Order of two Bloch levels at Γ in a body-centred tetragonal lattice with space group I4₁/a

A particle in the infinite continuum has H = −∇² + V, with

V = 0.8 C₁ − 0.6 C₂
C₁ = sin(2x + y) sin z − cos(x − 2y) cos z
C₂ = sin(2x − y) sin z + cos(x + 2y) cos z

The coordinates are the phases bᵢ·r of the conventional cell's reciprocal basis, so ∇² = ∂x² + ∂y² + 1.5∂z², with energies in units of ħ²b₁²/2m. Reciprocal vectors G = (h, j, l) have integer entries with h + j + l even, and |G|² = h² + j² + 1.5l².

At Bloch vector k = (0, 0, 0), sector A is even under (x, y, z) → (−y + π/2, x + π/2, −z + π/2), and odd under (−x, −y, −z). Sector B is odd under (−x, −y, −z) and (−y + π/2, x + π/2, −z + π/2). Bound their lowest levels, E_A and E_B, and Δ = E_B − E_A.

Bounds and percentage ranges are rounded outwards (lower limits down, upper ones up), and each term in a sum's upper bound is rounded up. Percentages and bounds on Δ come from the printed numbers.

Term by term V ≥ −(0.8×2 + 0.6×2) = −2.8, and subdividing the cell proves V ≥ v = −1.99.

Sector A has symmetrized waves of kinetic energy 2, 2.5, 6, …, of which seven are needed.

function | kinetic energy t | mean square
f₁ = cos x sin y | 2 | 1/4
f₂ = cos x sin z + sin y cos z | 2.5 | 1/2
f₃ = sin(2x + y) cos z − cos(x − 2y) sin z | 6.5 | 1/2
f₄ = sin(2x − y) cos z + cos(x + 2y) sin z | 6.5 | 1/2
f₅ = cos 3x sin z − sin 3y cos z | 10.5 | 1/2
f₆ = cos(3x + 2y) sin z − sin(2x − 3y) cos z | 14.5 | 1/2
f₇ = cos(3x − 2y) sin z + sin(2x + 3y) cos z | 14.5 | 1/2

C₁f₁ = (1/4) f₂ − (1/4) f₄ + (1/4) f₅ − (1/4) f₆
C₂f₁ = −(1/4) f₂ − (1/4) f₃ − (1/4) f₅ + (1/4) f₇
Vf₁ = 0.35 f₂ + 0.15 f₃ − 0.2 f₄ + 0.35 f₅ − 0.2 f₆ − 0.15 f₇

So f₁ has energy θ = 2, and squared couplings (after normalization) w₂ = 0.35²×2 = 0.245, w₃ = 0.15²×2 = 0.045, w₄ = 0.2²×2 = 0.08, w₅ = 0.35²×2 = 0.245, w₆ = 0.2²×2 = 0.08 and w₇ = 0.15²×2 = 0.045. W = V − v is nonnegative with mean 1.99 in f₁, so Cauchy–Schwarz gives W ≥ |Wf₁⟩⟨Wf₁|/⟨f₁, Wf₁⟩ (Aronszajn). This rank-one term lifts the lowest level of −∇² + v from 0.01 to at least E, for any E between that and the next level, 0.51, at which Σ w/(t + v − E) ≤ 1.99²/(E − 0.01) − 1.99. At E = 0.47 the left side is 0.245/0.04 + 0.125/4.04 + 0.245/8.04 + 0.125/12.04 ≤ 6.125 + 0.031 + 0.031 + 0.011 = 6.198 and the right is at least 6.618, so E_A ≥ 0.47. V averages 0 in f₂, so f₁ + u f₂ has energy (2 + 1.4 u + 5 u²)/(1 + 2 u²), and u = −0.44 gives E_A ≤ 1.70.

Sector B starts at t = 2, 2.5, 6.5, …, of which seven are needed.

function | t | mean square
g₁ = sin x cos y | 2 | 1/4
g₂ = cos x sin z − sin y cos z | 2.5 | 1/2
g₃ = sin(2x + y) cos z + cos(x − 2y) sin z | 6.5 | 1/2
g₄ = sin(2x − y) cos z − cos(x + 2y) sin z | 6.5 | 1/2
g₅ = cos 3x sin z + sin 3y cos z | 10.5 | 1/2
g₆ = cos(3x + 2y) sin z + sin(2x − 3y) cos z | 14.5 | 1/2
g₇ = cos(3x − 2y) sin z − sin(2x + 3y) cos z | 14.5 | 1/2

C₁g₁ = (1/4) g₂ − (1/4) g₄ − (1/4) g₅ − (1/4) g₆
C₂g₁ = (1/4) g₂ + (1/4) g₃ − (1/4) g₅ − (1/4) g₇
Vg₁ = 0.05 g₂ − 0.15 g₃ − 0.2 g₄ − 0.05 g₅ − 0.2 g₆ + 0.15 g₇

Here θ = 2, and w₂ = 0.05²×2 = 0.005, w₃ = 0.15²×2 = 0.045, w₄ = 0.2²×2 = 0.08, w₅ = 0.05²×2 = 0.005, w₆ = 0.2²×2 = 0.08 and w₇ = 0.15²×2 = 0.045. Now W has mean 1.99, and E = 0.5 lies between 0.01 and 0.51. The sum is 0.005/0.01 + 0.125/4.01 + 0.005/8.01 + 0.125/12.01 ≤ 0.500 + 0.032 + 0.001 + 0.011 = 0.544, against 1.99²/0.49 − 1.99 ≥ 6.091, so E_B ≥ 0.5. V averages 0 in g₄, so g₁ + u g₄ has energy (2 − 0.8 u + 13 u²)/(1 + 2 u²), and u = 0.044 gives E_B ≤ 1.99.

So far −1.2 ≤ Δ ≤ 1.52, which leaves the order open. Now let P project on a sector's n functions of least kinetic energy, listed above or not. Ritz's upper bound ignores the rest. Schur's lower bound keeps the couplings to them, but lowers V to −1.99 among them. Aronszajn's lowers W = V + 1.99 ≥ 0 to WP(PWP)⁻¹PW, and also bounds the second level, which Temple's inequality needs.

sector | n | Ritz (upper) | Schur | Aronszajn | Temple | (upper − best lower)/splitting | time
A | 1 | 2.00 | 0.35 | 0.47 | −10.56 | 482% | 5 ms
A | 3 | 1.696 | 1.613 | 1.619 | 1.231 | 24% | 5 ms
A | 9 | 1.667 | 1.626 | 1.627 | 1.364 | 13% | 5 ms
A | 21 | 1.63409 | 1.63396 | 1.63396 | 1.63163 | 0.041% | 6 ms
A | 47 | 1.6339763 | 1.6339746 | 1.6339746 | 1.6339224 | 0.00054% | 12 ms
B | 1 | 2.00 | 0.50 | 0.50 | no bound | 472% | 4 ms
B | 4 | 1.964 | 1.949 | 1.949 | 1.671 | 4.7% | 4 ms
B | 9 | 1.962 | 1.949 | 1.949 | 1.705 | 4.1% | 4 ms
B | 20 | 1.951733 | 1.951716 | 1.951716 | 1.950958 | 0.0054% | 5 ms
B | 46 | 1.9517200 | 1.9517178 | 1.9517178 | 1.9515730 | 0.00069% | 8 ms

Hence 0.3177415 ≤ Δ ≤ 0.3177454, and A is lower. Among all the levels at this k (uncertified), E_A is band 2 and E_B is band 5.

First-order perturbation theory gives Δ = 0, missing the splitting. Second order gives 2 − 0.245/0.5 − 0.125/4.5 − 0.245/8.5 − 0.125/12.5 ≈ 1.443399 for A, which is provably too low, by about 60% of |Δ|. For B it gives 2 − 0.005/0.5 − 0.125/4.5 − 0.005/8.5 − 0.125/12.5 ≈ 1.951634, which is provably too low, by 0.026% to 0.028% of |Δ|.

Against E_A ≈ 1.63397, at n = 9 the Ritz value, 1.66604, is 0.03207 too high and the Schur bound, 1.62662, is 0.00735 too low. The omitted part of the state has mean kinetic energy 12 and mean potential −0.2 (uncertified), where the bound assumes −1.99. Giving every omitted function the least of their kinetic energies, 10.5, makes the Schur bound 1.61860, which multiplies its error by 2.1. Using the floor −2.8 instead makes the Schur bound 1.62209, which multiplies its error by 1.6.